A one-dimensional mixture of two Bose gases and two Fermi gases with contact repulsion

Spinless particles fill an infinite line, with ħ = 1, total density 1 and pair potentials λc δ(x − x′). We bound the ground-state energy per particle, E, at λ = 0.02, 0.2, 0.5 and 5.

Species | Density | Mass | c with A | c with B | c with C | c with D
A (boson) | 0.4 | 1 | 6 | 2 | 0 | 1
B (boson) | 0.2 | 2 | 2 | 3 | 3 | 0
C (fermion) | 0.2 | 0.5 | 0 | 3 | – | 1
D (fermion) | 0.2 | 4 | 1 | 0 | 1 | –

Bounds on E and e(γ) are rounded outwards (lower ones down, upper ones up). Gaps come from the printed numbers.

A Lieb–Liniger gas of density n, inverse mass μ and coupling g has the energy density μn³e(γ)/2, with γ = g/(μn). Here e rises from γ at weak coupling to π²/3, and is enclosed from its integral equation, at the unrounded γ. The lowest state of any symmetry is bosonic, so this is a lower bound for any set of species that share μ and g. Split H into such pieces, where the μ's of those that hold a species add to at most its 1/mass, and the g's of those that hold a pair to at most its λc. The pieces' energies add to a lower bound. Like fermions never meet, so their coupling counts as ∞.

λ | Piece | n | μ | g | γ | e(γ) ≥ | Energy
0.02 | AB | 0.6 | 0.48 | 0.04 | 0.139 | 0.11816 | 0.006125
0.02 | AD | 0.6 | 0.037 | 0.02 | 0.901 | 0.58965 | 0.002356
0.02 | BC | 0.4 | 0.02 | 0.02 | 2.50 | 1.2117 | 0.000775
0.02 | CD | 0.4 | 0.012 | 0.02 | 4.17 | 1.6180 | 0.000621
0.02 | A | 0.4 | 0.483 | 0.06 | 0.311 | 0.24331 | 0.003761
0.02 | C | 0.2 | 1.968 | ∞ | ∞ | 3.2898 | 0.025897
0.02 | D | 0.2 | 0.201 | ∞ | ∞ | 3.2898 | 0.002645
So E ≥ 0.04218. Unused coupling: BC 0.04.
0.2 | AB | 0.6 | 0.38 | 0.4 | 1.75 | 0.9616 | 0.0395
0.2 | AD | 0.6 | 0.16 | 0.2 | 2.08 | 1.078 | 0.0186
0.2 | BC | 0.4 | 0.12 | 0.2 | 4.17 | 1.618 | 0.0062
0.2 | CD | 0.4 | 0.0882 | 0.2 | 5.67 | 1.872 | 0.0053
0.2 | A | 0.4 | 0.46 | 0.6 | 3.26 | 1.418 | 0.0209
0.2 | C | 0.2 | 1.7918 | ∞ | ∞ | 3.289 | 0.0236
0.2 | D | 0.2 | 0.0018 | ∞ | ∞ | 3.289 | 0.00002
So E ≥ 0.114. Unused coupling: BC 0.4.
0.5 | AB | 0.6 | 0.39 | 1 | 4.27 | 1.638 | 0.0690
0.5 | AD | 0.6 | 0.17 | 0.5 | 4.90 | 1.752 | 0.0322
0.5 | BC | 0.4 | 0.11 | 0.5 | 11.4 | 2.398 | 0.0084
0.5 | CD | 0.4 | 0.0788 | 0.5 | 15.9 | 2.603 | 0.0066
0.5 | A | 0.4 | 0.44 | 1.5 | 8.52 | 2.194 | 0.0309
0.5 | C | 0.2 | 1.8112 | ∞ | ∞ | 3.289 | 0.0238
0.5 | D | 0.2 | 0.0012 | ∞ | ∞ | 3.289 | 0.00002
So E ≥ 0.170. Unused coupling: BC 1.
5 | AB | 0.6 | 0.5 | 10 | 33.3 | 2.929 | 0.1582
5 | AD | 0.6 | 0.25 | 5 | 33.3 | 2.929 | 0.0791
5 | A | 0.4 | 0.25 | 15 | 150 | 3.203 | 0.0256
5 | C | 0.2 | 2 | ∞ | ∞ | 3.289 | 0.0263
So E ≥ 0.289. Unused coupling: BB 5, BC 15, CD 5.

From above, a group of species shares one Lieb–Liniger wavefunction, with μ averaged over its particles and g over its pairs. Groups that overlap are independent, and add the mean field λc n n′ for each two of their species. Separate domains divide the line; n is then the density inside one, and its energy is weighted by its share.

λ | Group | Domain (share) | n | μ | g | γ | e(γ) ≤ | Energy
0.02 | A | 1 (1) | 0.4 | 1 | 0.12 | 0.300 | 0.2361 | 0.007555
0.02 | B | 1 (1) | 0.2 | 0.5 | 0.06 | 0.600 | 0.4259 | 0.000852
0.02 | C | 1 (1) | 0.2 | 2 | ∞ | ∞ | 3.290 | 0.026320
0.02 | D | 1 (1) | 0.2 | 0.25 | ∞ | ∞ | 3.290 | 0.003290
Mean field adds 0.008000, so E ≤ 0.04602.
0.2 | A | 1 (1) | 0.4 | 1 | 1.2 | 3.00 | 1.353 | 0.0433
0.2 | B | 1 (1) | 0.2 | 0.5 | 0.6 | 6.00 | 1.919 | 0.0038
0.2 | C | 1 (1) | 0.2 | 2 | ∞ | ∞ | 3.290 | 0.0263
0.2 | D | 1 (1) | 0.2 | 0.25 | ∞ | ∞ | 3.290 | 0.0033
Mean field adds 0.0800, so E ≤ 0.157.
0.5 | A | 1 (0.7) | 4/7 | 1 | 3 | 5.25 | 1.810 | 0.1182
0.5 | C | 1 (0.7) | 2/7 | 2 | ∞ | ∞ | 3.290 | 0.0537
0.5 | B | 2 (0.3) | 2/3 | 0.5 | 1.5 | 4.50 | 1.682 | 0.0374
0.5 | D | 2 (0.3) | 2/3 | 0.25 | ∞ | ∞ | 3.290 | 0.0366
So E ≤ 0.246.
5 | A | 1 (0.7) | 4/7 | 1 | 30 | 52.5 | 3.054 | 0.1994
5 | C | 1 (0.7) | 2/7 | 2 | ∞ | ∞ | 3.290 | 0.0537
5 | B | 2 (0.3) | 2/3 | 0.5 | 15 | 45.0 | 3.017 | 0.0670
5 | D | 2 (0.3) | 2/3 | 0.25 | ∞ | ∞ | 3.290 | 0.0366
So E ≤ 0.357.

Method | λ = 0.02 | λ = 0.2 | λ = 0.5 | λ = 5
E ≥, pieces of one species (0.03 s per λ) | 0.03801 | 0.076 | 0.101 | 0.135
E ≥, pieces of up to two species (0.07 s) | 0.04218 | 0.114 | 0.170 | 0.289
E ≥, pieces of up to three species (0.07 s) | 0.04218 | 0.114 | 0.170 | 0.289
E ≥, pieces of up to four species (0.09 s) | 0.04218 | 0.114 | 0.170 | 0.289
E ≤, all independent | 0.04602 | 0.157 | 0.302 | 2.136
E ≤, one group | 1.56269 | 1.563 | 1.563 | 1.563
E ≤, all apart | 0.21905 | 0.541 | 0.778 | 1.251
E ≤, best grouping | 0.04602 | 0.157 | 0.246 | 0.357
best gap/upper bound | 8.3% | 27% | 31% | 19%